Choosing moments to bound the energy of dibenzofuran in the Pariser–Parr–Pople model

The molecule is C₁₂H₈O, with the SMILES c1ccc2c(c1)oc1ccccc12. Its 13 heavy atoms, numbered in that order, have one π orbital each, and the 15 bonds are 1–2–3–4–5–6, 7–8–…–13, 1–6, 4–13, 5–7 and 8–13. The Hamiltonian is H = −t Σ hᵢⱼ + Σ εᵢnᵢ + U Σ nᵢ↑nᵢ↓ + Σ Vᵢⱼ(nᵢ − zᵢ)(nⱼ − zⱼ), where hᵢⱼ = Σσ (c†ᵢσ cⱼσ + h.c.) hops along a bond. Here t = 2.4 eV and U = 8 eV. The site energy εᵢ is −10 eV on oxygen 7, and 0 elsewhere. The core charge zᵢ is 2 on atom 7, and 1 elsewhere. The geometry is idealized as flat, with bonds of 1.4 Å and regular rings. The last sum has each pair of atoms once. At r Å apart, Vᵢⱼ is the screened form U/(2√(1 + 0.6117r²)) rounded to 0.01 eV, which at the shortest distances gives 2.70 eV at 1.40 Å, 1.97 eV at 2.265 Å and 1.87 eV at 2.42 Å.

E₀ is the lowest energy of this finite lattice model with 14 π electrons. Which of 10 families of constraints raise a lower bound on it most?

Bounds are rounded outwards (lower ones down, upper ones up). Unless stated otherwise, gaps and percentages come from the printed numbers.

The Hückel levels are −11.162, −5.177, −4.539, −3.155, −2.400, −2.070, −1.691, 1.817, 2.400, 2.671, 3.162, 4.676 and 5.468 eV, so 14 free electrons close a shell below a gap of 3.508 eV, at a total of −60.39 eV. With the interaction, the best determinant found gives E₀ ≤ −36.650 eV, and a matrix-product state of bond dimension 200 gives E₀ ≤ −38.988 eV. Their difference, 2.338 eV, serves as the correlation energy.

A ground state makes the matrix ⟨A†B⟩ positive semidefinite for A, B in any list of operators, and has ⟨A†(Σnᵢ − 14)⟩ = 0, so the least ⟨H⟩ under these conditions is a lower bound. The first list has 1, cᵢσ, nᵢ, nᵢ↑nᵢ↓, cᵢ↑cᵢ↓, the spins Sᵢ and their adjoints. Averaging over spin rotations and the symmetry (1↔10, 2↔11, 3↔12, 4↔13, 5↔8, 6↔9) leaves 302 unknown moments, and the bound is −52.669 eV. No state has the optimal moments found. They make atom 6 empty, single and double with probabilities p₀ = 0.000, p₁ = 0.997 and p₂ = 0.003, for which Cauchy–Schwarz limits √(⟨h₁₆⟩² + ⟨h₅₆⟩²) to √(8p₁)(√p₀ + √p₂) = 0.15, yet they have √(1.358² + 1.274²) = 1.86.

At atom 4 the equations of motion are
  [c₄↑, H] = −2.4c₃↑ − 2.4c₅↑ − 2.4c₁₃↑ + 8n₄↓c₄↑ + φc₄↑,
  [n₄↓c₄↑, H] = 8n₄↓c₄↑ + φn₄↓c₄↑ − 2.4(n₄↓c₃↑ − S⁻₄c₃↓ + c†₃↓c₄↑c₄↓) − 2.4(n₄↓c₅↑ − S⁻₄c₅↓ + c†₅↓c₄↑c₄↓) − 2.4(n₄↓c₁₃↑ − S⁻₄c₁₃↓ + c†₁₃↓c₄↑c₄↓),
where φ = 2.7(n₃ − 1) + 2.7(n₅ − 1) + 2.7(n₁₃ − 1) + 1.97(n₇ − 2) + … is the potential of the other atoms.
They suggest some of these 10 candidates, each taken together with adjoints, spin-rotated images and i ↔ j:
- Hubbard operators: nᵢ↓cᵢ↑ on the 13 atoms
- bond hops: c†ᵢσ cⱼσ′ on the 15 bonds
- bond pairs: cᵢσ cⱼσ′ on the 15 bonds
- spin-dressed electrons: Sᶻᵢcⱼ↑ + S⁻ᵢcⱼ↓ on the 15 bonds
- pair-dressed holes: c†ⱼ↓cᵢ↑cᵢ↓ on the 15 bonds
- exchange operators: Sᵢ·Sⱼ on the 15 bonds
- assisted hops: Σσ (nᵢ,−σ − ½)c†ᵢσ cⱼσ on the 15 bonds
- distant spin dressings: Sᶻᵢcₖ↑ + S⁻ᵢcₖ↓ on the 21 pairs i, k two bonds apart
- distant hops: c†ᵢσ cₖσ′ on the 21 pairs i, k two bonds apart
- two-site density matrices: ρ ⪰ 0 on the 15 bonds

Each round tries every candidate left. The table gives the share of the remaining gap that it closes, and the best is kept. A row ends when its family is kept, and too large means over 3500 moments. We stop after five rounds. Figures for sets whose bounds aren't printed use unrounded values.

candidate | round 1 | round 2 | round 3 | round 4 | round 5
Hubbard operators | 79% | 39% | 8%
bond hops | 80%
bond pairs | 39% | 9% | 7% | 10% | 13%
spin-dressed electrons | 0% | 32% | 7% | 35%
pair-dressed holes | 38% | 7% | 2% | 16% | 14%
exchange operators | 0% | 1% | 0.1% | 0.1% | 0.3%
assisted hops | 34% | 14% | too large | too large | too large
distant spin dressings | 0% | 3% | 0.4% | 15% | too large
distant hops | 1% | 49%
two-site density matrices | 24% | 0.1% | 4% | 8% | 4%

round | added | moments | largest block | seconds for the kept set | E₀ ≥ | gap/correlation energy
1 | bond hops | 779 | 29 | 1.2 | −41.693 | 116%
2 | distant hops | 1943 | 50 | 11 | −40.378 | 59%
3 | Hubbard operators | 2027 | 50 | 11 | −40.262 | 54%
4 | spin-dressed electrons | 2466 | 50 | 13 | −39.822 | 36%
5 | pair-dressed holes | 3266 | 50 | 21 | −39.703 | 31%

The distant hops work together with the bond hops: they raise the bound by 0.081 eV in round 1, but by 1.315 eV in round 2. Once the bond hops are in, the gain from Hubbard operators falls from 10.840 eV to 1.054 eV. Leaving one family out of the final set multiplies its gap by 3.0 (bond hops), 1.14 (distant hops), 1.47 (Hubbard operators), 1.50 (spin-dressed electrons) and 1.17 (pair-dressed holes).

Here are some uncertified moments of the optima found, beside the symmetry-averaged trial state's. Some spin correlations are left out.

moment | round 1 | round 2 | round 5 | trial state
⟨n₁⟩ | 1.019 | 1.009 | 1.008 | 1.006
⟨n₂⟩ | 1.018 | 1.016 | 1.016 | 1.015
⟨n₃⟩ | 1.018 | 1.008 | 1.006 | 1.004
⟨n₄⟩ | 1.028 | 1.030 | 1.031 | 1.033
⟨n₅⟩ | 0.999 | 1.001 | 1.001 | 1.000
⟨n₁↑n₁↓⟩ | 0.154 | 0.147 | 0.163 | 0.175
⟨n₂↑n₂↓⟩ | 0.155 | 0.155 | 0.168 | 0.180
⟨n₃↑n₃↓⟩ | 0.152 | 0.149 | 0.161 | 0.173
⟨n₄↑n₄↓⟩ | 0.167 | 0.176 | 0.193 | 0.206
⟨n₅↑n₅↓⟩ | 0.150 | 0.158 | 0.174 | 0.186
⟨h₁₂⟩ | 1.208 | 1.168 | 1.185 | 1.194
⟨h₁₆⟩ | 1.242 | 1.236 | 1.256 | 1.284
⟨h₂₃⟩ | 1.261 | 1.266 | 1.270 | 1.294
⟨h₃₄⟩ | 1.150 | 1.126 | 1.123 | 1.128
⟨h₄₅⟩ | 1.125 | 1.081 | 1.105 | 1.146
⟨S₁·S₂⟩ | – | – | −0.253 | −0.232
⟨S₁·S₆⟩ | – | – | −0.282 | −0.269
⟨S₂·S₃⟩ | – | – | −0.286 | −0.274
⟨S₃·S₄⟩ | – | – | −0.220 | −0.202

The mean occupations per one-electron orbital, each rounded on its own, are:

level | round 1 | round 2 | round 5 | trial state
−11.162 | 1.969 | 1.976 | 1.980 | 1.982
−5.177 | 1.939 | 1.908 | 1.967 | 1.962
−4.539 | 1.983 | 1.938 | 1.960 | 1.953
−3.155 | 1.947 | 1.936 | 1.925 | 1.932
−2.400 | 1.936 | 1.909 | 1.901 | 1.917
−2.070 | 1.911 | 1.935 | 1.867 | 1.908
−1.691 | 1.981 | 1.953 | 1.852 | 1.903
1.817 | 0.045 | 0.077 | 0.159 | 0.104
2.400 | 0.100 | 0.057 | 0.135 | 0.093
2.671 | 0.092 | 0.086 | 0.102 | 0.087
3.162 | 0.058 | 0.041 | 0.081 | 0.070
4.676 | 0.022 | 0.104 | 0.041 | 0.049
5.468 | 0.017 | 0.080 | 0.031 | 0.039

With the multipliers checked in interval arithmetic, the families kept give −39.703 ≤ E₀ ≤ −38.988 eV.